The three lowest ²P° levels of Si¹¹⁺, by Lehmann's method

Si¹¹⁺ has three electrons around a clamped point nucleus of charge Z = 14. In the continuum, H = Σᵢ(pᵢ²/2 − 14/rᵢ) + Σᵢ<ⱼ 1/rᵢⱼ hartree. The sector ²P° has spin 1/2, L = 1 and odd parity, with multiplets at E₁ ≤ E₂ ≤ …. Enclose E₁, E₂ and E₃.

Bounds and ranges are rounded outwards (lower ends down, upper ends up), with c and η rounded up. Gaps and the last table's ranges come from the printed numbers.

For a large nuclear charge Z, first-order perturbation theory gives:
order as Z → ∞ | configuration | energy | at Z = 14
1 | 1s²2p | −(9/8)Z² + 1.0935Z | −205.19
2 | 1s²3p | −(19/18)Z² + 0.8381Z | −195.16
3 | 1s²4p | −(33/32)Z² + 0.7462Z | −191.68
4 | 1s²5p | −(51/50)Z² + 0.7031Z | −190.08

Lehmann's method needs a proved count of the ²P° levels below some ρ. Bazley's inequality 1/r₁₂ ≥ P(P r₁₂ P)⁻¹P gives solvable Hamiltonians below H, where P projects on pairs from a set of hydrogenic and compact Slater-type orbitals. All omitted orbitals of each l are lowered to the first of them (marked ≥) and feel no repulsion, so the lowest state that uses one is infinitely degenerate, and caps every bound.
orbitals | states | cap (core + omitted orbitals) | E₁ ≥ | E₂ ≥ | E₃ ≥ | E₄ ≥
no repulsion | – | – | −220.5 | −206.889 | −202.125 | −199.92
1s, 2p–5p | 68 | ¹S + ≥6p at −192.280 | −208.529 | −197.951 | −194.281 | −192.596
1s, 2p–5p + 2 compact | 145 | ¹S + ≥6p at −190.765 | −206.843 | −196.383 | −192.750 | −191.077
1s, 2p–6p + 5 compact | 469 | ¹S + ≥7p at −189.706 | −206.284 | −195.957 | −192.365 | −190.702
1s, 2p–6p + 25 compact | 6723 | ¹S + ≥7p at −189.517 | −205.855 | −195.642 | −192.095 | −190.467
1s, 2p–9p + 25 compact | 9408 | ¹S + ≥10p at −188.496 | −205.854 | −195.637 | −192.083 | −190.444

From above, 500 Gaussians exp(−Σ aᵢⱼ rᵢ·rⱼ) times one component of a vector u, with u linear in the rᵢ, projected on ²P°, give E₁ ≤ −205.724688, E₂ ≤ −195.50020 and E₃ ≤ −191.94616. E₁ and E₂ are at least 10 apart; E₂ and E₃ are at least 3.4 apart; E₃ and E₄ are at least 1.5 apart. So exactly three levels lie below ρ = −190.444.

If (H − x)(H − ρ)/(H + c) is negative on a j-dimensional trial space, with H + c > 0, at least j levels lie between x and ρ. For normalized Ritz vectors ψᵢ with values Uᵢ, the inverse is needed only on Rᵢ = (H − Uᵢ)ψᵢ, and only from above (Goerisch). Split H into kinetic and potential energy, T + V. In this sector H ≥ −205.854, so a dilation gives 0.79T + V ≥ −205.854/0.79. Hence H + c ≥ 0.21(T + 40) for c = 269 ≥ 0.21 × 40 + 205.854/0.79. Heat kernels then give a matrix η ≥ ⟨Rᵢ,(T + 40)⁻¹Rⱼ⟩. As (ρ + c)/0.21 ≤ 375, level i loses about 375ηᵢᵢ/(ρ − Uᵢ) while that is well below the spacings. Otherwise a higher vector's loss can drag down the levels beneath it. The proved bounds solve the whole 3×3 problem, in ball arithmetic.
20 Gaussians (1.9 s):
  U₁ = −205.416, ‖R₁‖² = 5900, η₁₁ = 0.263, proved E₁ ≥ −238.7
  U₂ = −195.233, ‖R₂‖² = 5900, η₂₂ = 0.268, proved E₂ ≥ −212.1
  U₃ = −191.598, ‖R₃‖² = 10000, η₃₃ = 0.371, proved E₃ ≥ −210.8
60 Gaussians (5.7 s):
  U₁ = −205.714, ‖R₁‖² = 1820, loss ≈ 375 × 0.0107/15.3 = 0.26, proved E₁ ≥ −205.977
  U₂ = −195.488, ‖R₂‖² = 1850, loss ≈ 375 × 0.0125/5.04 = 0.93, proved E₂ ≥ −196.439
  U₃ = −191.930, ‖R₃‖² = 3000, loss ≈ 375 × 0.0148/1.49 = 3.7, proved E₃ ≥ −195.43
200 Gaussians (30 s):
  U₁ = −205.72453, ‖R₁‖² = 430, loss ≈ 375 × 1.92×10⁻⁴/15.3 = 0.0047, proved E₁ ≥ −205.72922
  U₂ = −195.5000, ‖R₂‖² = 470, loss ≈ 375 × 1.59×10⁻⁴/5.06 = 0.012, proved E₂ ≥ −195.5119
  U₃ = −191.9459, ‖R₃‖² = 475, loss ≈ 375 × 2.13×10⁻⁴/1.50 = 0.053, proved E₃ ≥ −191.9989
500 Gaussians (150 s):
  U₁ = −205.724688, ‖R₁‖² = 64.3, loss ≈ 375 × 2.23×10⁻⁵/15.3 = 5.5×10⁻⁴, proved E₁ ≥ −205.725233
  U₂ = −195.50020, ‖R₂‖² = 68.4, loss ≈ 375 × 2.16×10⁻⁵/5.06 = 0.0016, proved E₂ ≥ −195.50181
  U₃ = −191.94616, ‖R₃‖² = 70.4, loss ≈ 375 × 2.54×10⁻⁵/1.50 = 0.0064, proved E₃ ≥ −191.95248

Lower bounds with 500 Gaussians, and gaps relative to binding energies of about 18.3, 8.09 and 4.54:
method | E₁ | E₂ | E₃
comparison Hamiltonian | −205.854 (0.71%) | −195.637 (1.7%) | −192.083 (3.0%)
Lehmann without the weight 1/(H + c) | −238.9 (181%) | −210.2 (182%) | −208.8 (371%)
one vector, ρ = the next comparison level | −205.725455 (0.0042%) | −195.50253 (0.029%) | −191.95248 (0.14%)
one vector, ρ = the bound just proved for the level above | −205.725447 (0.0041%) | −195.50244 (0.028%) | −191.95248 (0.14%)
all three vectors together | −205.725233 (0.0030%) | −195.50181 (0.020%) | −191.95248 (0.14%)
For E₁, moving ρ from −195.637 to −190.444 by including the higher vectors narrows the gap by a factor of 1.4.

The ²P° continuum starts at the lowest ¹S level of Si¹²⁺, which a separate calculation puts in [−187.40707, −187.40704]. The best enclosures follow, with each binding energy also written as 72/ν². The last two columns are the trial states', and uncertified.
i | Eᵢ | Eᵢ − E₁ | binding | ν | ⟨Σrᵢ⟩ | repulsion
1 | [−205.725233, −205.724688] | 0 | [18.31761, 18.31820] | [1.982553, 1.982586] | 0.628 | 14.24
2 | [−195.50181, −195.50020] | [10.2228, 10.2251] | [8.0931, 8.0948] | [2.98238, 2.98270] | 1.25 | 11.04
3 | [−191.95248, −191.94616] | [13.7722, 13.7791] | [4.5390, 4.5455] | [3.9799, 3.9828] | 2.12 | 9.911